BHe⁶⁺ at a bond length of 0.15: a two-sided bound from Temple's inequality, and the terms that raise the lower bound

An electron moves around two fixed nuclei on the z axis: A, of charge 5, at z = −0.075, and B, of charge 2, at z = 0.075. The boron nucleus is A, not B. The electron's distances are a from A and b from B. E is the ground-state energy. In atomic units, without the constant Coulomb energy between A and B,
  H = −∇²/2 + V, with V = −5/a − 2/b.
The task is to bound E from both sides, without a basis set. Proved bounds are rounded outwards at each step, starting from unrounded values. The window and the final percentages come from the printed energies, and a number after “at most” is rounded up.

Use the prolate spheroidal coordinates λ = 20(a + b)/3 and μ = 20(a − b)/3, and let p = λ² − μ², so that λ ≥ 1, −1 ≤ μ ≤ 1 and V = 40μ/p − 280λ/(3p). The lowest state is unique and has no nodes, so it is a function of λ and μ. With Δ = ∇²,
  |∇λ|² = 1600(λ² − 1)/(9p), |∇μ|² = 1600(1 − μ²)/(9p), ∇λ·∇μ = 0, Δλ = 3200λ/(9p), Δμ = −3200μ/(9p).

Let E₁ be the next level among states of this form, or the start of their continuum if there is none. On these states (H − E)(H − E₁) ≥ 0, as no level lies between. For a trial state with mean ⟨H⟩ < E₁ and variance σ² = ⟨H²⟩ − ⟨H⟩², that gives
  ⟨H⟩ − σ²/(E₁ − ⟨H⟩) ≤ E ≤ ⟨H⟩ (Temple's inequality).
E₁ may be replaced by a proved lower bound that is still above ⟨H⟩, but not by a variational estimate, which is too high. So first bound E₁ from below.

Give the nuclei shares κ₁ and κ₂ of the kinetic energy, with κ₁ + κ₂ = 1. The two parts are hydrogen-like, with levels −25/(2κ₁n²) and −2/(κ₂n²) for n ≥ 1. At the best split, these add up to −(5/n₁ + 2/n₂)²/2. By Weyl's inequality, n₁ = n₂ = 1 bounds the lowest level, and n₁ = 2, n₂ = 1 the second. This proves E₁ ≥ −10.125.

That argument ignores how much the two nuclei's lowest orbitals overlap. The Birman–Schwinger principle uses it. Let T = (k² − ∇²)/2. The eigenvalues of T⁻¹(1/a) are 1/(kn) for n ≥ 1, and the largest belongs to the Sturmian exp(−ka). So in the inner product ⟨f|T|g⟩,
  kT⁻¹(5/a + 2/b) ≤ 7/2 + (5Π₁ + 2Π₂)/2,
where Π₁ and Π₂ project on the two nuclei's Sturmians. Their overlap is O = (1 + w) exp(−w), with w = 0.15k, so the second largest eigenvalue of 5Π₁ + 2Π₂ is Λ = 3.5 − √(2.25 + 10O²). At most one level lies below −k²/2 if 7/2 + Λ/2 ≤ k. Iterate, working from unrounded values and rounding k up:
  k | O | Λ | 7/2 + Λ/2
  4.5 | 0.8528 | 0.4140 | 3.7070
  3.71 | 0.8922 | 0.3046 | 3.6523
  3.66 | 0.8946 | 0.2980 | 3.6490
  3.65 | 0.8951 | 0.2967 | 3.6483
The condition holds at k = 3.65, which proves E₁ ≥ −6.7.

The better of these is E₁ ≥ −6.7. Now take ψ = P exp(−S). For any function g,
  H(g exp(−S)) = (Wg + ∇S·∇g − Δg/2) exp(−S), with W = V + ΔS/2 − |∇S|²/2.
The variance is the mean square of Hψ/ψ − ⟨H⟩, the deviation of the local energy. Each round shows how much of it lies in a few regions, but chooses its term by scanning a fixed list of 17 terms for P and 3 for S. A constant in a denominator is tried at two values, and the better is used. Terms are ranked by the lower bound that they give. The best term, one of the next four, the one with the lowest ⟨H⟩ and a few drawn at random are shortlisted and optimized more thoroughly, and the best of them is kept. A large variational calculation, which is no part of the proof, is done first to set the regions and the constants, to measure gains and to judge when to stop.
The tables below are only computed. Those of the shortlists use unrounded values, and leave out near-ties with the best. For each state that is kept, P is optimized again after S is rounded, and ⟨H⟩ and σ² are enclosed by quadrature with rigorous error bounds.

Start with S = 0.48λ + 0.24μ and P = 1. The local energy is
  W = −20.48(λ² − 1)/p − 5.12(1 − μ²)/p − 8λ/p − 8μ/(3p),
so its mean and variance follow from those of its terms, which are shown rounded:
  term | mean | covariances with the terms so far
  (λ² − 1)/p | 0.866267 | 0.02903
  (1 − μ²)/p | 0.133733 | −0.02903, 0.02903
  λ/p | 0.415808 | −0.03553, 0.03553, 0.08656
  μ/p | −0.032096 | 0.00314, −0.00314, −0.02037, 0.05477
Then ⟨H⟩ ≈ −21.6667 and σ² ≤ 3.44. Temple's correction is at most 3.44/14.9 ≤ 0.231, which proves −21.898 ≤ E ≤ −21.666.

Round 1. Of five regions, which may overlap, those with the most variance are:
  region | probability | share of σ² | mean deviation there
  a < 0.08 | 7% | 37% | 0.6
  b < 0.1 | 7% | 53% | 0.2
  μ > 0.7 | 9% | 36% | −2.0
With S = αλ + βμ, some shortlisted terms for P have these values of ∇S·∇g − Δg/2:
  g = λμ: (1600αμ(λ² − 1) + 1600βλ(1 − μ²))/(9p)
  g = λμ²: (1600λ(2μ² − 1) + 3200βλ(μ − μ³) + 1600αμ²(λ² − 1))/(9p)
  g = μ²: (1600(3μ² − 1) + 3200β(μ − μ³))/(9p)
  g = λ³: (4800(λ − 2λ³) + 4800α(λ⁴ − λ²))/(9p)
With all the parameters optimized again for each shortlisted term:
  term | its coefficient | ⟨H⟩ | σ² | lower bound
  λμ in P | −0.018 | −21.63807 | 3.66 | −21.883
  μ⁴ in S | −0.016 | −21.66911 | 1.43 | −21.7647
  λμ² in P | 0.023 | −21.66336 | 1.04 | −21.7332
  μ² in P | 0.031 | −21.66835 | 0.318 | −21.6896
  λ³ in P | no gain (meaning under about 1% of what is left to gain)
Keep μ² in P, although μ⁴ in S gives a lower ⟨H⟩. Rounded, S = 0.468λ + 0.23μ and P = 1 + 0.03μ².
Then ⟨H⟩ ≈ −21.66773 and σ² ≤ 0.332. Temple's correction is at most 0.332/14.9 ≤ 0.0223, which proves −21.6901 ≤ E ≤ −21.6677.

Round 2. Of five regions, which may overlap, those with the most variance are:
  region | probability | share of σ² | mean deviation there
  b < 0.1 | 7% | 16% | −0.19
  λ > 5.96 | 10% | 28% | 0.98
  μ > 0.7 | 9% | 15% | −0.14
With S = αλ + βμ, some shortlisted terms for P have these values of ∇S·∇g − Δg/2:
  g = 1/λ²: (4800/λ⁴ + 3200α/λ³ − 1600/λ² − 3200α/λ)/(9p)
  g = λ: (1600α(λ² − 1) − 1600λ)/(9p)
  g = μ⁵: (8000(3μ⁵ − 2μ³) + 8000β(μ⁴ − μ⁶))/(9p)
  g = μ/λ: (1600μ/λ³ + 1600αμ/λ² + 1600β/λ + 1600μ/λ − 1600αμ − 1600βμ²/λ)/(9p)
  g = 1/(2 + λ): (1600α(1 − λ²)/(2 + λ)² + 1600λ/(2 + λ)² + 1600(1 − λ²)/(2 + λ)³)/(9p)
With all the parameters optimized again for each shortlisted term:
  term | its coefficient | ⟨H⟩ | σ² | lower bound
  1/λ² in P | −0.0078 | −21.674531 | 0.123 | −21.68277
  λ in P | 0.10 | −21.676490 | 0.0761 | −21.68157
  μ⁵ in P | 0.0015 | −21.668345 | 0.302 | −21.6885
  μ/λ in P | 0.0048 | −21.668938 | 0.300 | −21.6890
  1/(2 + λ) in P | −0.21 | −21.678278 | 0.0226 | −21.67979
Keep 1/(2 + λ) in P. Rounded, S = 0.486λ + 0.229μ and P = 1 + 0.03μ² − 0.21/(2 + λ).
Then ⟨H⟩ ≈ −21.678239 and σ² ≤ 0.0237. Temple's correction is at most 0.0237/14.9 ≤ 0.00160, which proves −21.67984 ≤ E ≤ −21.67823.

Round 3. Of five regions, which may overlap, those with the most variance are:
  region | probability | share of σ² | mean deviation there
  a < 0.08 | 7% | 38% | −0.18
  b < 0.1 | 7% | 39% | 0.14
  μ > 0.7 | 9% | 18% | −0.03
With S = αλ + βμ, some shortlisted terms for P have these values of ∇S·∇g − Δg/2:
  g = μ³: (4800(2μ³ − μ) + 4800β(μ² − μ⁴))/(9p)
  g = 1/(5 + λ): (1600α(1 − λ²)/(5 + λ)² + 1600λ/(5 + λ)² + 1600(1 − λ²)/(5 + λ)³)/(9p)
With all the parameters optimized again for each shortlisted term:
  term | its coefficient | ⟨H⟩ | σ² | lower bound
  μ³ in P | 0.0023 | −21.6783350 | 0.00254 | −21.678504
  μ⁴ in S | no gain
  λμ in P | −0.0013 | −21.6782491 | 0.0221 | −21.67973
  μ³ in S | −0.0023 | −21.6783372 | 0.00253 | −21.678506
  1/(5 + λ) in P | −0.29 | −21.6783422 | 0.0213 | −21.67977
  λ in P | −0.019 | −21.6783542 | 0.0211 | −21.67976
Keep μ³ in P, although λ in P gives a lower ⟨H⟩. Rounded, S = 0.4863λ + 0.2322μ and P = 1 + 0.03μ² − 0.211/(2 + λ) + 0.0023μ³.
Then ⟨H⟩ ≈ −21.6783386 and σ² ≤ 0.00252. Temple's correction is at most 0.00252/14.9 ≤ 1.70×10⁻⁴, which proves −21.678509 ≤ E ≤ −21.678338.

Round 4. Of five regions, which may overlap, those with the most variance are:
  region | probability | share of σ² | mean deviation there
  b < 0.1 | 7% | 16% | −0.014
  λ > 5.96 | 9% | 47% | 0.11
  μ > 0.7 | 9% | 17% | −0.022
With S = αλ + βμ, some shortlisted terms for P have these values of ∇S·∇g − Δg/2:
  g = μ⁶: (4800(7μ⁶ − 5μ⁴) + 9600β(μ⁵ − μ⁷))/(9p)
  g = λ²: (1600(1 − 3λ²) + 3200α(λ³ − λ))/(9p)
With all the parameters optimized again for each shortlisted term:
  term | its coefficient | ⟨H⟩ | σ² | lower bound
  μ⁴ in S | −0.00041 | −21.6783386 | 0.00205 | −21.678475
  μ⁵ in P | no gain
  μ⁶ in P | 0.00022 | −21.6783372 | 0.00214 | −21.678480
  λ in P | −0.021 | −21.6784137 | 8.69×10⁻⁴ | −21.678472
  λ² in P | −0.00039 | −21.6784086 | 8.97×10⁻⁴ | −21.678468
  μ² in S | −0.027 | −21.6783381 | 0.00180 | −21.678458
Keep μ² in S, although λ in P gives a lower ⟨H⟩. Rounded, S = 0.4863λ + 0.2323μ − 0.03μ² and P = 1 + 0.0016μ² − 0.209/(2 + λ) + 0.0023μ³.
Then ⟨H⟩ ≈ −21.6783419 and σ² ≤ 0.00176. Temple's correction is at most 0.00176/14.9 ≤ 1.19×10⁻⁴, which proves −21.678461 ≤ E ≤ −21.678341.
The last table's best bound is within the search's tolerance of the large calculation's E, so stop here.

The window is 1.2×10⁻⁴ wide, at most 5.6×10⁻⁶ of the binding energy below the continuum at 0. The large variational calculation gives E ≈ −21.678422 and E₁ ≤ −6.1 (computed). So 32% of the window lies below E, and a better bound on E₁ could cut Temple's correction by at most 4%.